Stability against breakup of a biexciton with hole masses 5 and 1 and electron masses 10 and 3 in a plane

Four point charges move in a continuous plane, with H = Σ pᵢ²/2mᵢ + Σᵢ<ⱼ qᵢqⱼ/rᵢⱼ and ħ = 1. Particles 1 to 4 have charges −1, +1, −1, +1 and masses 10, 5, 3, 1. E is the bottom of the spectrum, at zero total momentum. Labels such as 12 name groups of particles. Is there a bound state, and by how much?

All bounds are rounded outwards (lower ones down, upper ones up), with T and the required −V rounded up. Percentages come from the printed numbers and, except the first trial function's, are rounded down.

By the HVZ theorem the continuum starts at the lowest breakup into two fragments. A trial energy proves binding only against lower bounds on those. A fragment with no attraction counts as 0, and a pair with attraction −g/r and ν = 1/mᵢ + 1/mⱼ has −2g²/ν. Triples are bounded below by a verified local energy (Barta) or by their pairs. Upper bounds come from Gaussians or from their own breakups. Rounded outwards:
12: g = 1, ν = 0.3, energy [−6.6667, −6.6666]
14: g = 1, ν = 1.1, energy [−1.8182, −1.8181]
23: g = 1, ν = 8/15, energy −3.75
34: g = 1, ν = 4/3, energy −1.5
123: [−6.7124, −6.6794], at least 0.19% below its pair 12
124: [−6.6825, −6.6666], not shown to be below its pair 12
134: [−1.9932, −1.9757], at least 8.6% below its pair 14
234: [−3.7579, −3.7500], not shown to be below its pair 23

The breakups are:
fragments | their charges | energy
12 + 34 | 0, 0 | [−8.1667, −8.1666]
123 + 4 | −1, +1 | [−6.7124, −6.6794]
124 + 3 | +1, −1 | [−6.6825, −6.6666]
14 + 23 | 0, 0 | [−5.5682, −5.5681]
234 + 1 | +1, −1 | [−3.7579, −3.7500]
134 + 2 | −1, +1 | [−1.9932, −1.9757]
13 + 24 | −2, +2 | 0
The lowest is 12 + 34.

A first trial function is exp(−Σ aᵢⱼrᵢⱼ²), with a₁₂ = 17, a₁₄ = 0.0087, a₂₃ = 0.037, a₃₄ = 0.88 and the rest zero. Its kinetic energy is Σaν ≈ (17 × 0.3 + 0.0087 × 1.1 + 0.037 × 8/15 + 0.88 × 4/3) ≈ 6.30. Each ⟨1/r⟩ is √(2π/Ω), where Ω is the pair's resistance in a network of conductances aᵢⱼ: Ω₁₂ = 0.05880, Ω₁₃ = 21.96, Ω₁₄ = 22.66, Ω₂₃ = 21.92, Ω₂₄ = 22.62, Ω₃₄ = 1.127. The potential energy is −10.34 + 0.5349 − 0.5266 − 0.5354 + 0.5270 − 2.361 ≈ −12.70. The total, about −6.40, is 22% short of −8.1667.

Sums of such Gaussians, with every aᵢⱼ locally optimized as a random search adds terms, under a growing cap on their widths, give in ball arithmetic the upper bounds U. Margins are relative, and rounded down.
Gaussians | U | margin below −8.1667 | seconds
1 | −6.40 | −21.7% | 0.04
3 | −7.73 | −5.35% | 0.1
8 | −8.12 | −0.572% | 0.4
20 | −8.1621 | −0.0564% | 0.8
60 | −8.2230 | 0.689% | 1.7
200 | −8.2297 | 0.771% | 6.2

U first passes −8.1667 with 60 Gaussians. The system is bound, by at least 0.0630. A separate splitting of H into triples gives E ≥ −9.002, so the binding energy is at most 0.836.

In the last trial state (⟨1/r⟩ is rounded so as to raise the energy, and ⟨r⟩ is uncertified):
pairs | qᵢqⱼ | ⟨1/r⟩ | ⟨r⟩ | ⟨r⟩ of the pair alone
12 | −1 | 12.894 | 0.159 | 0.150
13 | +1 | 1.7878 | 1.09 | –
14 | −1 | 1.6653 | 1.21 | 0.550
23 | −1 | 2.2253 | 1.08 | 0.267
24 | +1 | 1.5269 | 1.21 | –
34 | −1 | 2.9892 | 0.662 | 0.667
Its potential energy is thus V ≤ −16.459, and its kinetic energy is found to be T ≤ 21.276/m₁ + 21.490/m₂ + 1.7883/m₃ + 1.2083/m₄. For other masses the same state, best dilated, gives E ≤ −V²/(4T). That proves binding if it's below each breakup whose fragments don't have opposite charges, since a 1/r tail binds any that do. For example:
change | T | E ≤ | those breakups ≥ | verdict
m₁ × 0.8 | 8.7619 | −7.729 | −7.654 (12 + 34) | bound
m₁ × 1.25 | 7.8045 | −8.677 | −8.643 (12 + 34) | bound
m₂ × 0.8 | 9.3045 | −7.278 | −7.215 (12 + 34) | bound
m₂ × 1.25 | 7.3704 | −9.188 | −9.193 (12 + 34) | undecided
m₃ × 0.8 | 8.3791 | −8.082 | −8.079 (12 + 34) | bound
m₃ × 1.25 | 8.1108 | −8.349 | −8.246 (12 + 34) | bound
m₄ × 0.8 | 8.5321 | −7.937 | −7.930 (12 + 34) | bound
m₄ × 1.25 | 7.9884 | −8.477 | −8.432 (12 + 34) | bound
At the original masses it's enough that −V ≥ 16.397 > √(4 × 8.2300 × 8.1667). The repulsions add up to at most 3.315 and can only raise thresholds, so they could all be 1.8% stronger.